Three to six bosons of nucleon mass with a Yukawa force: energy bounds

N bosons of nucleon mass move in the three-dimensional continuum at zero total momentum, with H = Σpᵢ²/2m + Σv(rᵢⱼ) and
v(r) = −41.8 exp(−0.5r)/r.
Energies are in MeV and lengths in fm, with ħ²/m = 41.47. N = 3 and 4 model the triton and ⁴He, whose spin and isospin allow a symmetric function of space; N = 5 and 6 are not nuclei. Bound the ground-state energy E for N = 3 to 6, and decide which clusters are stable.

Bounds and ranges are rounded outwards (lower ends down, upper ends up), with pair levels rounded down, and ⟨h⟩ and its terms up. Percentages come from the printed numbers, and those after ≤ are rounded up.

Pair bounds. E is at least the number of pairs times the lowest level of h = −a∇² + v. Dropping each pair's overall motion gives a = 41.47/(N − 1); the Hall–Post identity Σ(pᵢ − pⱼ)² = NΣpᵢ² − (Σpᵢ)² drops nothing and gives a = 82.94/N. From above, exp(−Σrᵢⱼ²/2Ns) gives each pair ⟨h⟩ = 3a/4s + ⟨v⟩. Percentages are gaps to the best upper bound, relative to its size.

N = 3. With a = 20.735, E ≥ 3 × (−6.32) = −18.96 (218%); with a ≈ 27.65, E ≥ 3 × (−2.67) = −8.01 (34%, 0.02 s). At s = 3.17, E ≤ 3 × (6.542 − 7.135) = −1.779; a function of Σrᵢⱼ² reaches −4.691.

N = 4. With a ≈ 13.82, E ≥ 6 × (−15.07) = −90.42 (207%); with a = 20.735, E ≥ 6 × (−6.32) = −37.92 (29%, 0.01 s). At s = 1.25, E ≤ 6 × (12.45 − 15.75) = −19.80; a function of Σrᵢⱼ² reaches −25.55.

N = 5. With a ≈ 10.37, E ≥ 10 × (−24.63) = −246.30 (193%); with a = 16.588, E ≥ 10 × (−10.54) = −105.40 (25%, 0.02 s). At s = 0.698, E ≤ 10 × (17.83 − 24.50) = −66.70; a function of Σrᵢⱼ² reaches −75.90.

N = 6. With a = 8.294, E ≥ 15 × (−34.6) = −519.0 (183%); with a ≈ 13.82, E ≥ 15 × (−15.1) = −226.5 (24%, 0.01 s). At s = 0.453, E ≤ 15 × (22.89 − 33.26) = −155.55; a function of Σrᵢⱼ² reaches −168.97.

Upper bounds from sums of K Gaussians exp(−Σcᵢⱼrᵢⱼ²), symmetrized as needed:
system | K | E ≤ | gap to the best lower bound | time
N = 3 | 1 | −1.782 | 104% | 0.02 s
N = 3 | 4 | −5.835 | 36% | 0.1 s
N = 3 | 12 | −5.960 | 34% | 0.4 s
N = 3 | 32 | −5.963 | 34% | 2.9 s
N = 4 | 1 | −19.86 | 61% | 0.02 s
N = 4 | 4 | −29.24 | 29% | 0.4 s
N = 4 | 10 | −29.43 | 29% | 1.3 s
N = 4 | 24 | −29.44 | 29% | 9.6 s
N = 5 | 1 | −66.76 | 46% | 0.04 s
N = 5 | 2 | −82.68 | 27% | 0.9 s
N = 5 | 6 | −83.92 | 26% | 5.7 s
N = 5 | 14 | −84.02 | 25% | 37 s
N = 6 | 1 | −155.6 | 39% | 0.3 s
N = 6 | 2 | −181.5 | 25% | 8.9 s
N = 6 | 4 | −182.9 | 24% | 34 s
N = 6 | 7 | −183.1 | 24% | 108 s
Temple's inequality is not used, as it needs ⟨H²⟩, which for this potential and these states was not available in closed form.

Uncertified moments, in h's lowest level / in the last trial state:
N | ⟨T⟩ | rms r | R: probability of r < R
3 | 28.95 / 26.17 | 3.325 / 3.216 | 0.9: 0.098 / 0.077; 2.3: 0.486 / 0.461; 6.3: 0.950 / 0.963
4 | 96.01 / 86.41 | 2.105 / 2.008 | 0.62: 0.101 / 0.073; 1.5: 0.479 / 0.449; 3.9: 0.949 / 0.970
5 | 220.2 / 197.4 | 1.568 / 1.490 | 0.47: 0.099 / 0.067; 1.2: 0.514 / 0.485; 2.9: 0.950 / 0.974
6 | 417.5 / 373.0 | 1.257 / 1.194 | 0.38: 0.097 / 0.064; 0.95: 0.500 / 0.466; 2.3: 0.949 / 0.975
Dividing ⟨h⟩'s excess by h's even-parity gap bounds the chance that a pair is outside that level: (−1.987 + 2.67)/2.67 ≤ 26% for N = 3, (−4.906 + 6.32)/6.32 ≤ 23% for N = 4, (−8.402 + 10.54)/10.54 ≤ 21% for N = 5 and (−12.20 + 15.1)/15.1 ≤ 20% for N = 6.

Results. Two particles have energy in [−0.23532, −0.23531] MeV. For N = 3, −8.01 ≤ E ≤ −5.963: it is 5.7 to 7.8 MeV below its lowest break-up threshold. For N = 4, −37.92 ≤ E ≤ −29.44: it is 21 to 32 MeV below its lowest break-up threshold. For N = 5, −105.40 ≤ E ≤ −84.02: it is 46 to 76 MeV below its lowest break-up threshold. For N = 6, −226.5 ≤ E ≤ −183.1: it is 77 to 143 MeV below its lowest break-up threshold.